Bounds on the magnetization curve of the spin-1 Heisenberg antiferromagnet on a modulated face-centred cubic lattice, J = (1, 1/2, 1/4)

Spins 1 sit on an infinite face-centred cubic lattice with a periodic pattern of couplings. Its 3D cell has two sites (A1, A2), and A2(1,1,0) is A2 shifted by (1,1,0) cells. Each cell's twelve bonds form three symmetry classes:
class 1, J₁ = 1: A1–A2, A1–A2(1,1,0), A1–A2(1,0,1), A1–A2(0,1,1) (making separate nets)
class 2, J₂ = 1/2: A1–A2(1,0,0), A1–A2(0,1,0), A1–A2(0,0,1), A1–A2(1,1,1) (making separate nets)
class 3, J₃ = 1/4: A1–A1(1,0,0), A1–A1(0,1,0), A2–A2(1,0,0), A2–A2(0,1,0) (making sheets)
H = Σ J Sᵢ·Sⱼ − h Σ Sᶻᵢ counts each bond once, with ħ = 1. Bound the ground-state energy per site e at every h ≥ 0, and the field h* at which all spins become polarized.

Decimal bounds and ranges are rounded outwards (lower ends down, upper ends up). Gaps come from the rounded bounds.

Let c₁, c₂, c₃ be the mean of ⟨S·S⟩ over each class, and m that of ⟨Sᶻ⟩. Then e = 2c₁ + c₂ + (1/2)c₃ − hm. A piece with total spin T has Tᶻ ≤ T, so any rising line under its levels, plotted against T, is an operator inequality in Tᶻ. Averaged over the piece's symmetry copies, it holds for these means in any state. S₁, S₂, … are a piece's spins as listed, and a sum of spins shares its letter with its quantum number.

The bond A1–A2 has levels −2, −1, 1 at T = 0, 1, 2, so c₁ ≥ max[−2, 2m − 2, 4m − 3].
The bond A1–A2(1,0,0) likewise gives c₂ ≥ max[−2, 2m − 2, 4m − 3].
The bond A1–A1(1,0,0) likewise gives c₃ ≥ max[−2, 2m − 2, 4m − 3].
(a) On the tetrahedron {A1, A2, A1(0,−1,0), A2(1,0,0)}, T = S₁+S₂+S₃+S₄ gives S₁·S₂ + S₁·S₃ + S₁·S₄ + S₂·S₃ + S₂·S₄ + S₃·S₄ = (1/2)T(T+1) − 4. Its lowest level for each T is −4, −3, −1, 2, 6 at T = 0, 1, 2, 3, 4, and Tᶻ averages to 4m. So
  2c₁ + 2c₂ + 2c₃ ≥ max[−4, 4m − 4, 8m − 5, 12m − 7, 16m − 10].
(b) On the four-arm star {A1, A2, A2(1,1,0), A2(1,0,1), A2(0,1,1)}, K = S₂+S₃+S₄+S₅ and T = S₁+K give S₁·K = (1/2)T(T+1) − (1/2)K(K+1) − 1. Its lowest level for each T is −2, −3, −4, −5, −1, 4 at T = 0, 1, 2, 3, 4, 5, and Tᶻ averages to 5m. So
  4c₁ ≥ max[−5, 20m − 17, 25m − 21].

Minimizing e under these, with c₁ ≤ 1, c₂ ≤ 1, c₃ ≤ 1 and |m| ≤ 1, gives a broken line:
h | optimal c₁, c₂, c₃ | optimal m | e ≥
0 to 2 | −5/4, −7/4, 1 | 0 | −15/4
2 to 4 | −5/4, −5/4, 1 | 1/4 | −13/4 − (1/4)h
4 to 6 | −5/4, −3/4, 1 | 3/8 | −11/4 − (3/8)h
6 to 10 | −1, −1/2, 1 | 1/2 | −2 − (1/2)h
10 to 12 | 0, 0, 1 | 3/4 | 1/2 − (3/4)h
above 12 | 1, 1, 1 | 1 | 7/2 − h
As e is concave in h, and its slope is at least −1, only the corners need proof, each by a positive combination of the inequalities. For example:
  h = 0: e = (1/2)(−c₃) + (c₁ + c₂ + c₃) + c₁ ≥ −1/2 − 2 − 5/4 = −15/4
  h = 6: e = (c₁ − 2m) + (1/2)(−c₃) + (c₁ + c₂ + c₃ − 4m) ≥ −2 − 1/2 − 5/2 = −5
  h = 12: e = (3/2)(c₁ − 4m) + (1/2)(c₂ − 4m) + (1/2)(c₁ + c₂ + c₃ − 8m) ≥ −9/2 − 3/2 − 5/2 = −17/2

Trial states give upper bounds. In the cone state the spins have azimuth 0° at A1, 180° at A2 in every cell, and one polar angle θ. So e ≤ −(5/2) sin²θ + (7/2) cos²θ − h cos θ, which is least at cos θ = (1/12)h, up to 1.
State 1 has A1 down and the rest up: c₁ = −1, c₂ = −1, c₃ = 1 and m = 0, so e ≤ −5/2.
State 2 has all spins up: c₁ = 1, c₂ = 1, c₃ = 1 and m = 1, so e ≤ 7/2 − h.

The pieces are added one at a time below. Gaps are relative to 2.500, the size of the trial energy at h = 0. The last column is what the inequalities allow once e is at most the trial energy, before that is rounded.
h | e ≥ from bonds | with (a) | with (b) | e ≤ | gap | m over its saturated value
0 | −7.000 | −4.500 | −3.750 | −2.500 (state 1) | 50% | ≤ 0.42
2 | −7.000 | −4.500 | −3.750 | −2.666 (cone) | 43% | ≤ 0.55
4 | −7.000 | −4.500 | −4.250 | −3.166 (cone) | 43% | ≤ 0.64
6 | −7.000 | −5.000 | −5.000 | −4.000 (cone) | 40% | 0.06 to 0.75
8 | −7.500 | −6.000 | −6.000 | −5.166 (cone) | 33% | 0.23 to 0.84
10 | −8.500 | −7.000 | −7.000 | −6.666 (cone) | 13% | 0.41 to 0.92

Above h = 12 the lower bound equals the polarized state's energy, so h* ≤ 12. The cone is lower than that state up to h = 12. So h* = 12 exactly.